When does the finite-range well (1 − r)³/r first bind in two dimensions, |m| = 1? Pointwise and averaged bounds

Take H = −∇² − g v(r) (ħ = 1, mass ½) in the continuum in two dimensions, with v(r) = (1 − r)³/r for r < 1 and v = 0 beyond. Bound states with |m| = 1 appear at g = g₁, g₂, …. Write the radial function at zero energy as r f, and bound g₁ by iterating from f₀ = 1. Compare the start 1 − r²/2, and the case of |m| = 2.

Bounds are rounded outwards (lower ones down, upper ones up), and Temple's parameter ρ is rounded down. Errors and gaps come from the printed numbers.

Let h = Gf be the bounded solution of −h″ − 3h′/r = v f on r ≤ 1 with h′(1) = −2h(1), which joins on to the radial function 1/r outside. G has a positive kernel and eigenvalues 1/gⱼ, so g₁ lies between the extremes of f/Gf for any positive f (Collatz–Wielandt). Put fₙ₊₁ = Gfₙ.

v f₀ = 1/r − 3 + 3r − r²
f₁ = 1/8 − r/3 + 3r²/8 − r³/5 + r⁴/24
f₀/f₁ has its minimum 1/(1/8) = 8 at r = 0, and has its maximum 1/(1/120) = 120 at r = 1.
v f₁ = 1/(8r) − 17/24 + 7r/4 − 49r²/20 + 21r³/10 − 11r⁴/10 + 13r⁵/40 − r⁶/24
f₂ = 219/22400 − r/24 + 17r²/192 − 7r³/60 + 49r⁴/480 − 3r⁵/50 + 11r⁶/480 − 13r⁷/2520 + r⁸/1920
f₁/f₂ has its minimum (1/8)/(219/22400) = 2800/219 ≈ 12.785 at r = 0, and has its maximum (1/120)/(1/2880) = 24 at r = 1.
v f₂ = 219/(22400r) − 4771/67200 + 16321r/67200 − 34747r²/67200 + 243r³/320 − 3863r⁴/4800 + 751r⁵/1200 − 8971r⁶/25200 + 9727r⁷/67200 − 179r⁸/4480 + 271r⁹/40320 − r¹⁰/1920
f₃ = 1693/2661120 − 73r/22400 + 4771r²/537600 − 16321r³/1008000 + 34747r⁴/1612800 − 243r⁵/11200 + 3863r⁶/230400 − 751r⁷/75600 + 8971r⁸/2016000 − 9727r⁹/6652800 + 179r¹⁰/537600 − 271r¹¹/5765760 + r¹²/322560
f₂/f₃ has its minimum (219/22400)/(1693/2661120) = 130086/8465 ≈ 15.368 at r = 0, and has its maximum (1/2880)/(62339/3459456000) = 1201200/62339 ≈ 19.269 at r = 1. Then f₄ is found in the same way, but not written out.

G is symmetric, so aᵢ₊ⱼ = ∫₀¹ r³ v fᵢ fⱼ dr depends only on i + j, and each aₖ/aₖ₊₁ is a Rayleigh quotient above g₁.
a₀ = 1/3 − 3/4 + 3/5 − 1/6 = 1/60 ≈ 0.01666667
a₁ = 1/24 − 17/96 + 7/20 − 49/120 + 3/10 − 11/80 + 13/360 − 1/240 = 1/1440 ≈ 0.0006944444, a₀/a₁ = 24
a₂ = 62339/1729728000 ≈ 0.00003603977, a₁/a₂ = 1201200/62339 ≈ 19.26884
a₃ ≈ 1.98514437×10⁻⁶, a₂/a₃ = 12717156/700487 ≈ 18.15474
a₄ ≈ 1.11495060×10⁻⁷, a₃/a₄ ≈ 17.80477

Temple's inequality needs a number ρ ≤ g₂. Here Tr G = ∫₀¹ r v dr/2 = 1/8 = 0.125, so g₁ ≤ a₁/a₂ ≤ 19.27 gives g₂ ≥ 1/(1/8 − 1/19.27) ≥ 13.6, which is no use, being below g₁. Likewise Tr G² = 11/2800 ≈ 0.0039286 gives g₂ ≥ 28.4. With ρ = 28.4, g₁ ≥ (ρaₖ₊₁ − aₖ)/(ρaₖ₊₂ − aₖ₊₁) if the numerator is positive, and k = 0 gives about 0.00305556/0.000329085. The row for fₙ gives the extremes of fₙ₋₁/fₙ, and then Temple's lower and Rayleigh's upper bound from the unrounded moments up to a₂ₙ, each pair with its relative gap.

iterate | least ratio | greatest | gap/g₁ | Temple | Rayleigh | gap/g₁
f₁ | 8.0 | 120 | 636% | 9.2 | 19.3 | 57%
f₂ | 12.7 | 24.0 | 64% | 17.21 | 17.81 | 3.4%
f₃ | 15.3 | 19.3 | 23% | 17.564 | 17.638 | 0.42%
f₄ | 16.63 | 18.16 | 8.7% | 17.6040 | 17.6145 | 0.060%

A validated node count gives 17.61051 < g₁ < 17.61052, and g₂ ≈ 45.87. Measured from the middle of that interval, the last step divided the least ratio's error by 2.4 and Rayleigh's by 6.9. Knowing g₂ ≥ 45.8 would raise Temple's bound at f₂ to 17.582, and cut its error from 2.3% to 0.16%.

Starting instead from f₀ = 1 − r²/2:
v f₀ = 1/r − 3 + 5r/2 + r²/2 − 3r³/2 + r⁴/2
f₁ = 29/240 − r/3 + 3r²/8 − r³/6 − r⁴/48 + 3r⁵/70 − r⁶/96
f₀/f₁ has its minimum 1/(29/240) = 240/29 ≈ 8.2759 at r = 0, and has its maximum (1/2)/(5/672) = 336/5 = 67.2 at r = 1.
v f₁ = 29/(240r) − 167/240 + 139r/80 − 193r²/80 + 31r³/16 − 431r⁴/560 − 39r⁵/1120 + 607r⁶/3360 − 83r⁷/1120 + r⁸/96
f₂ = 10499/1128960 − 29r/720 + 167r²/1920 − 139r³/1200 + 193r⁴/1920 − 31r⁵/560 + 431r⁶/26880 + 13r⁷/23520 − 607r⁸/268800 + 83r⁹/110880 − r¹⁰/11520
f₁/f₂ has its minimum (29/240)/(10499/1128960) = 136416/10499 ≈ 12.993 at r = 0, and has its maximum (5/672)/(17/52800) = 2750/119 ≈ 23.109 at r = 1.
a₀ = 1/3 − 3/4 + 2/5 + 1/3 − 11/28 + 1/32 + 1/12 − 1/40 = 3/224 ≈ 0.01339286
a₁ = 383/640640 ≈ 0.0005978397, a₀/a₁ = 8580/383 ≈ 22.40209
a₂ ≈ 0.00003150620, a₁/a₂ ≈ 18.97530
So a₁/a₂ gives g₁ ≤ 19.0, an error of 7.9% instead of 9.6%, and f₁/f₂ lies between 12.9 and 23.2, a gap of 58% instead of 64%.

For |m| = 2, the radial function is r²f, −h″ − 5h′/r = v f with h′(1) = −4h(1), and aᵢ₊ⱼ = ∫₀¹ r⁵ v fᵢ fⱼ dr. From f₀ = 1:
v f₀ = 1/r − 3 + 3r − r²
f₁ = 1/16 − r/5 + r²/4 − r³/7 + r⁴/32
f₀/f₁ has its minimum 1/(1/16) = 16 at r = 0, and has its maximum 1/(1/1120) = 1120 at r = 1.
v f₁ = 1/(16r) − 31/80 + 83r/80 − 871r²/560 + 1579r³/1120 − 173r⁴/224 + 53r⁵/224 − r⁶/32
f₂ = 8357/3763200 − r/80 + 31r²/960 − 83r³/1680 + 871r⁴/17920 − 1579r⁵/50400 + 173r⁶/13440 − 53r⁷/17248 + r⁸/3072
f₁/f₂ has its minimum (1/16)/(8357/3763200) = 235200/8357 ≈ 28.144 at r = 0, and has its maximum (1/1120)/(1/126720) = 792/7 ≈ 113.14 at r = 1.
a₀ = 1/5 − 1/2 + 3/7 − 1/8 = 1/280 ≈ 0.003571429
a₁ = 1/80 − 31/480 + 83/560 − 871/4480 + 1579/10080 − 173/2240 + 53/2464 − 1/384 = 1/31680 ≈ 0.00003156566, a₀/a₁ = 792/7 ≈ 113.1429
a₂ ≈ 4.3448239×10⁻⁷, a₁/a₂ = 28537600/392803 ≈ 72.65118
a₃ ≈ 7.0102311×10⁻⁹, a₂/a₃ = 179118168/2890013 ≈ 61.97833
a₄ ≈ 1.2118902×10⁻¹⁰, a₃/a₄ ≈ 57.84543
Tr G³ = 18287/2341785600 ≈ 7.8090×10⁻⁶ and g₁ ≤ a₁/a₂ ≤ 72.66 allow ρ = 57.7. That is too low for Temple's inequality at f₂, so the least value of f₁/f₂ and the quotient a₃/a₄ leave 28.1 ≤ g₁ ≤ 57.9.